Temple and Lehmann bounds for a string-breaking potential for strangeonium in the s wave

In the continuum in three dimensions, H = −2∇² + V(r), in GeV and GeV⁻¹, for two quarks of mass 0.5, with V(r) = −0.5/r + (1 − e^(−0.2r)). Bound the lowest level E with ℓ = 0, using N-term polynomials in r times r e^(−0.35r) or in r² times r e^(−0.04r²) as reduced radial functions. Errors are relative to the binding energy below V(∞) = 1.

Bounds are rounded outwards (lower ones down, upper ones up), and Temple's parameter ρ is rounded down. Errors and the gap come from the printed numbers.

Temple's bound, E ≥ ⟨H⟩ − σ²/(ρ − ⟨H⟩) with σ² = ⟨H²⟩ − ⟨H⟩², follows from (H − E)(H − ρ) ≥ 0. It needs a ρ above ⟨H⟩ and no higher than the rest of this sector's spectrum. Interval arithmetic shows V ≥ 1 − 2.34/r. That Coulomb potential, a constant plus 2[−b/r] with b = 1.17, adds 2[−b²/(2n + 2)²] to that constant for n nodes. It therefore has its second level at 1 + 2[−(1.17/4)²] ≈ 0.8289, so take ρ = 0.82. For reference, node counting gives 0.58988678 < E < 0.58988679. The tables give the N-term Ritz upper bound, that state's variance and Temple bound, and Lehmann's lower bound. Brackets give errors from the middle of the node count's interval.

For u = r e^(−0.35r), Hu/u = 0.9/r + 0.755 − e^(−0.2r). ⟨1/r⟩ = 7/20 = 0.35 and ⟨e^(−0.2r)⟩ = 343/729 ≈ 0.470508, so ⟨H⟩ ≈ 0.599492. The square is 0.81/r² + 1.359/r + 0.570025 − 1.8e^(−0.2r)/r − 1.51e^(−0.2r) + e^(−0.4r), so ⟨H²⟩ ≈ 0.19845000 + 0.47565000 + 0.57002500 − 0.38111111 − 0.71046639 + 0.25770098 ≈ 0.410248 and σ² ≈ 0.050857. Temple subtracts 0.050857/0.22051 ≈ 0.2306.
With u normalized and ru added, the matrices of 1, H and H² are S ≈ [[1, 4.28571], [4.28571, 24.4898]], H ≈ [[0.599492, 2.56736], [2.56736, 17.3765]] and G ≈ [[0.410248, 1.32035], [1.32035, 14.154]]. From the unrounded entries, Ritz's equation is λ² − 1.64183λ + 0.624871 ≈ 0. Lehmann's bound, the best Temple bound in the span, is the root below ρ of det(G − ρH − λ(H − ρS)), here λ² − 4.14952λ + 2.02666 ≈ 0.
N | Ritz | its σ² | its Temple bound | Lehmann
1 | 0.5995 (2.3%) | 0.0509 | 0.368 (54%) | 0.368 (54%)
2 | 0.5995 (2.3%) | 0.0502 | 0.371 (53%) | 0.565 (6.1%)
3 | 0.5923 (0.59%) | 0.00941 | 0.550 (9.7%) | 0.5836 (1.5%)
4 | 0.59009 (0.050%) | 0.000306 | 0.5887 (0.29%) | 0.58940 (0.12%)
6 | 0.589901 (0.0035%) | 0.000320 | 0.5885 (0.34%) | 0.58966 (0.055%)
8 | 0.5898888 (0.00049%) | 0.0000319 | 0.58975 (0.033%) | 0.589872 (0.0036%)
At N = 8 (60 ms), the Ritz state's innermost 1% of probability carries 86% of σ², and its outermost 1% carries 2%. The node count's ρ = 0.92 would take Lehmann's bound to 0.5898787 (0.0020%).

For u = r e^(−0.04r²), Hu/u = −0.5/r + 1.48 − 0.0128r² − e^(−0.2r). ⟨1/r⟩ = 0.4√2/√π ≈ 0.319154, ⟨r²⟩ = 75/4 = 18.75 and ⟨e^(−0.2r)⟩ ≈ 0.475105, so ⟨H⟩ ≈ 0.605318. The square is 0.25/r² − 1.48/r + 2.1904 + 0.0128r − 0.037888r² + 0.00016384r⁴ + e^(−0.2r)/r − 2.96e^(−0.2r) + 0.0256r²e^(−0.2r) + e^(−0.4r), so ⟨H²⟩ ≈ 0.04000 − 0.47235 + 2.19040 + 0.05106 − 0.71040 + 0.09600 + 0.17931 − 1.40631 + 0.17533 + 0.24843 ≈ 0.39147 and σ² ≈ 0.02506. Temple subtracts 0.02506/0.2147 ≈ 0.1167.
Adding r²u gives S ≈ [[1, 18.75], [18.75, 585.938]], H ≈ [[0.605318, 11.4064], [11.4064, 465.948]] and G ≈ [[0.391474, 7.31496], [7.31496, 418.767]]. From the unrounded entries, Ritz's equation is λ² − 1.67632λ + 0.648282 ≈ 0. Lehmann's is λ² − 1.78364λ + 0.633515 ≈ 0.
N | Ritz | its σ² | its Temple bound | Lehmann
1 | 0.606 (3.9%) | 0.0251 | 0.488 (25%) | 0.488 (25%)
2 | 0.606 (3.9%) | 0.0252 | 0.488 (25%) | 0.489 (25%)
3 | 0.5938 (0.95%) | 0.0159 | 0.523 (16%) | 0.533 (14%)
4 | 0.5934 (0.86%) | 0.0152 | 0.526 (16%) | 0.534 (14%)
6 | 0.5914 (0.37%) | 0.0117 | 0.540 (12%) | 0.546 (11%)
8 | 0.59076 (0.21%) | 0.00993 | 0.547 (10%) | 0.553 (9.0%)
At N = 8 (1.3 s), the Ritz state's innermost 1% of probability carries 78% of σ², and its outermost 1% carries 1%.

With ρ = 0.82, the tables give at best 0.589872 ≤ E ≤ 0.5898888, a gap of 0.0041%.